A spin glass with unequal bonds on the square lattice, repeating every 20 sites

The infinite square lattice consists of the integer points (x, y), with metric R² = x² + y². Spins σ = ±1 have H = −Σ J σσ′, with bonds on the pairs at R² = 1. The couplings have periods (5,0) and (0,4). Counting x from 0 along each row, the rows y = 0 to 3 of a cell are abcde, fghij, klmno, pqrst. Two letters name a bond, which may cross into the next cell. Unless listed, J = 1.

Sample 1: J = −1 on no, st; J = 2 on cd, fk, gh, hm, in; J = −3 on ab, bc, ch; J = 3 on af, de, et, fj, gl, jo, mn, pq.
Sample 2: J = −1 on ab, fg, ij, ko; J = −2 on bg; J = 2 on ae, ch, di, kl, no, ns, ot, st; J = −3 on rs; J = 3 on bq, ds, et, fj, hm, in, kp, mr, pt, qr.
Sample 3: J = −1 on ab, cr, fg, fj, hm, lm, mn, no, ot, qr, st; J = 2 on af, bg, ej; J = −3 on bq, pq; J = 3 on ij.
Sample 4: J = −1 on kl, pq, rs; J = −2 on ej, st; J = 2 on ab, ap, cd, di, ds, et, mn; J = −3 on ko; J = 3 on bc, bg, fg, hi, hm, ij, kp, lm.

Bound each sample's ground-state energy per cell, E₀, over all configurations of the infinite lattice.

Per cell, E = −S + 2W, where S is the sum of the strengths |J|, and W is that sum over the broken (positive) terms. A loop with a negative product of J is frustrated: it must break a bond. If such loops are weighted so that those through each term add to at most its strength, their total weight is at most W. Those tried here repeat no letter, and loops must close in the infinite lattice.

Sample 1 has S = 67. Its shortest candidates have 4 terms (abgf, abqp, bcrq, cdih, dets, ijon), and the best weights give W ≥ 5. Breaking bg, bq, di, ds, ij in every cell would pay for these, but gives abchgf no break. Allowing up to 6, 8 terms (26, 100 candidates) gives 13/2, 7.
The certificate puts weight 1 on bcrq, cdih, dets, ijon, abchgf, abglqpkf, abchmlkf. So E₀ ≥ −67 + 2·7 = −53.
Setting σ = −1 only on b breaks bg, bq, ch, no, st, so W = 7 and E₀ = −53. The shortest loops proved 71% of W. A ground state can break terms with spare strength only at zero density, and here these are ae, ap, cd, de, ej, et, fj, gh, gl, hm, in, jo, ko, mn, mr, ns, ot, pq, pt, rs.

Sample 2 has S = 71. Its shortest candidates have 4 terms (abgf, abqp, bchg, cdsr, deji, fglk, fjok, ijon, kotp, mnsr), and the best weights give W ≥ 7. Breaking ab, bc, cd, gl, ij, ko, mn in every cell would pay for these, but gives bghcrq no break. Allowing up to 6 terms (34 candidates) gives 8.
The certificate puts weight 1 on abqp, bchg, cdsr, fglk, ijon, kotp, mnsr, hinsrm. So E₀ ≥ −71 + 2·8 = −55.
Setting σ = +1 only on g breaks ab, gh, gl, ij, ko, rs, so W = 8 and E₀ = −55. The shortest loops proved 88% of W. Strength is spare on ae, af, bg, bq, ch, de, di, ds, ej, et, fj, hm, in, kl, kp, lm, lq, mr, no, ot, pt, qr, st.

Sample 3 has S = 49. Its shortest candidates have 4 terms (abqp, aejf, bcrq, cdsr, dets, fglk, fjok, ijon, klqp, kotp, mnsr, nots), and the best weights give W ≥ 8.
The certificate puts weight 1 on abqp, aejf, bcrq, dets, fglk, ijon, kotp, mnsr. So E₀ ≥ −49 + 2·8 = −33.
Setting σ = +1 only on m, p, r, s, t, and reversing all spins with each step of (0,4), breaks ab, cr, fg, fj, kp, no, ns, st, so W = 8 and E₀ = −33. Strength is spare on af, bg, bq, cd, ch, di, ej, gh, hi, hm, ij, lm, lq, pq.

Sample 4 has S = 67. Its shortest candidates have 4 terms (abqp, aejf, cdsr, deji, dets, fglk, fjok, kotp, mnsr, nots), and the best weights give W ≥ 6.
The certificate puts weight 1 on abqp, aejf, deji, fglk, kotp, mnsr. So E₀ ≥ −67 + 2·6 = −55.
Setting σ = +1 only on e, t, and reversing all spins with each step of (5,0), breaks de, fj, kl, ot, pq, rs, so W = 6 and E₀ = −55.

All this took 2 s.